Shifting the density of three strictly correlated dipoles on 9 sites of a square lattice

A finite lattice model has three dipoles, at most one per site. The sites are A (1,0), B (0,1), C (1,1), D (5,0), E (5,1), F (6,1), G (4,2), H (5,2), J (6,2):

    A       D
  B C       E F
          G H J

The dipolar pair energy 400/r³ is rounded to w = 400, 141, 50, 36, 13, 9, 6, 6, 4, 3, 3, 3, 2, 2 at squared distances r² = 1, 2, 4, 5, 10, 13, 16, 17, 20, 25, 26, 29, 36, 37. For 0 ≤ x ≤ 0.6 the mean occupations are ρ = A x, B 0.1, C 0.1, D 0.6, E 0.6 − x, F 0.3, G 0.6, H 0.4, J 0.3. A plan is a mixture of configurations (lists of occupied sites) with these means, and V(x) is the least mean repulsion of any plan.

The pair energies are
    B   C D   E   F   G   H   J
A 141 400 6   6   3   9   4   3
B     400 3   3   2   6   3   2
C         6   6   3  13   6   3
D           400 141  36  50  36
E               400 141 400 141
F                    36 141 400
G                       400  50
H                           400

Lower bounds. For a potential u on the sites, let c be the least of repulsion minus summed u over the 84 configurations. Averaging over a plan gives V(x) ≥ c + Σ u_i ρ_i(x), a line of slope u_A − u_E. Each u below is optimal at the stated x, and a configuration that attains c is in brackets.
1. At x = 0, u = (4, 0, 6, 427, 640, 276, 188, 307, 182) has c = 60 − 738 = −678 (ADH) and Σuρ = 1013.8 − 636x, so V ≥ 335.8 − 636x.
2. At x = 0.6, u = (4, 0, 6, 64, 258, 152, 172, 272, 166) has c = 60 − 340 = −280 (ADH) and Σuρ = 501.2 − 254x, so V ≥ 221.2 − 254x.
3. Lines 1 and 2 cross at x = 0.3, where u = (6, 0, 8, 185, 395, 273, 190, 304, 182) has c = 60 − 495 = −435 (ADH) and Σuρ = 720.9 − 389x, so V ≥ 285.9 − 389x.
4. Lines 1 and 3 cross at x ≈ 0.20, where u = (4, 0, 6, 188, 401, 276, 188, 307, 182) has c = 60 − 499 = −439 (ADH) and Σuρ = 727 − 397x, so V ≥ 288 − 397x.
5. Lines 2 and 3 cross at x ≈ 0.48, where u = (6, 0, 8, 171, 367, 259, 176, 276, 168) has c = 60 − 453 = −393 (ADH) and Σuρ = 667.7 − 361x, so V ≥ 274.7 − 361x.
6. Lines 3 and 4 cross at x ≈ 0.26, where u = (4, 0, 6, 185, 395, 273, 188, 304, 182) has c = 60 − 493 = −433 (ADH) and Σuρ = 719.5 − 391x, so V ≥ 286.5 − 391x.

Upper bounds. At both ends, and wherever the highest line changes, a plan attains it:
x = 0: 0.3 DFH + 0.3 EGJ + 0.2 DEG + 0.1 BEG + 0.1 CDH costs 0.3·332 + 0.3·332 + 0.2·577 + 0.1·150 + 0.1·62 = 335.8.
Lines 1 and 4, x = 47.8/239 = 0.2: 0.3 EGJ + 0.2 ADH + 0.2 DFG + 0.1 BEG + 0.1 CDH + 0.1 DFH costs 0.3·332 + 0.2·60 + 0.2·213 + 0.1·150 + 0.1·62 + 0.1·332 = 208.6.
Lines 4 and 6, x = 1.5/6 = 0.25: 0.3 EGJ + 0.25 ADH + 0.25 DFG + 0.05 BDH + 0.05 BEG + 0.05 CDH + 0.05 CFH costs 0.3·332 + 0.25·60 + 0.25·213 + 0.05·56 + 0.05·150 + 0.05·62 + 0.05·150 = 188.75.
Lines 6 and 3, x = 0.6/2 = 0.3: 0.3 ADH + 0.2 DFG + 0.2 EGJ + 0.1 BEG + 0.1 CFH + 0.1 DGJ costs 0.3·60 + 0.2·213 + 0.2·332 + 0.1·150 + 0.1·150 + 0.1·122 = 169.2.
Lines 3 and 5, x = 11.2/28 = 0.4: 0.3 DGJ + 0.2 ADH + 0.1 AEG + 0.1 AFH + 0.1 BEG + 0.1 CFH + 0.1 DFG costs 0.3·122 + 0.2·60 + 0.1·156 + 0.1·148 + 0.1·150 + 0.1·150 + 0.1·213 = 130.3.
Lines 5 and 2, x = 53.5/107 = 0.5: 0.3 ADH + 0.3 DGJ + 0.2 AFG + 0.1 BEG + 0.1 CFH costs 0.3·60 + 0.3·122 + 0.2·48 + 0.1·150 + 0.1·150 = 94.2.
x = 0.6: 0.3 ADH + 0.3 AFG + 0.2 DGJ + 0.1 BGJ + 0.1 CDH costs 0.3·60 + 0.3·48 + 0.2·122 + 0.1·58 + 0.1·62 = 68.8.
Mixing neighbouring plans attains it in between, so V is exact throughout. Its greatest sag below its end-to-end chord is 38.2, and relative to that the largest gap was 63% with 2 lines, 5.8% with 3 or 4 and 0.20% with 5.

At a kink two potentials are optimal, so their difference stops a combination of counts n from fluctuating:
x | slope | in every optimal plan
0.2 | −636 → −397 | n(DE) = 1
0.25 | −397 → −391 | 2n(E) + n(DFH) = 2
0.3 | −391 → −389 | n(ACG) = 1
0.4 | −389 → −361 | n(ABC) − n(EH) = 0
0.5 | −361 → −254 | 2n(B) − 2n(GH) − 105n(DF) − 107n(E) = −107, and also n(DEF) = 1
For any bias b between −636 and −397, V(x) − bx is least at x = 0.2.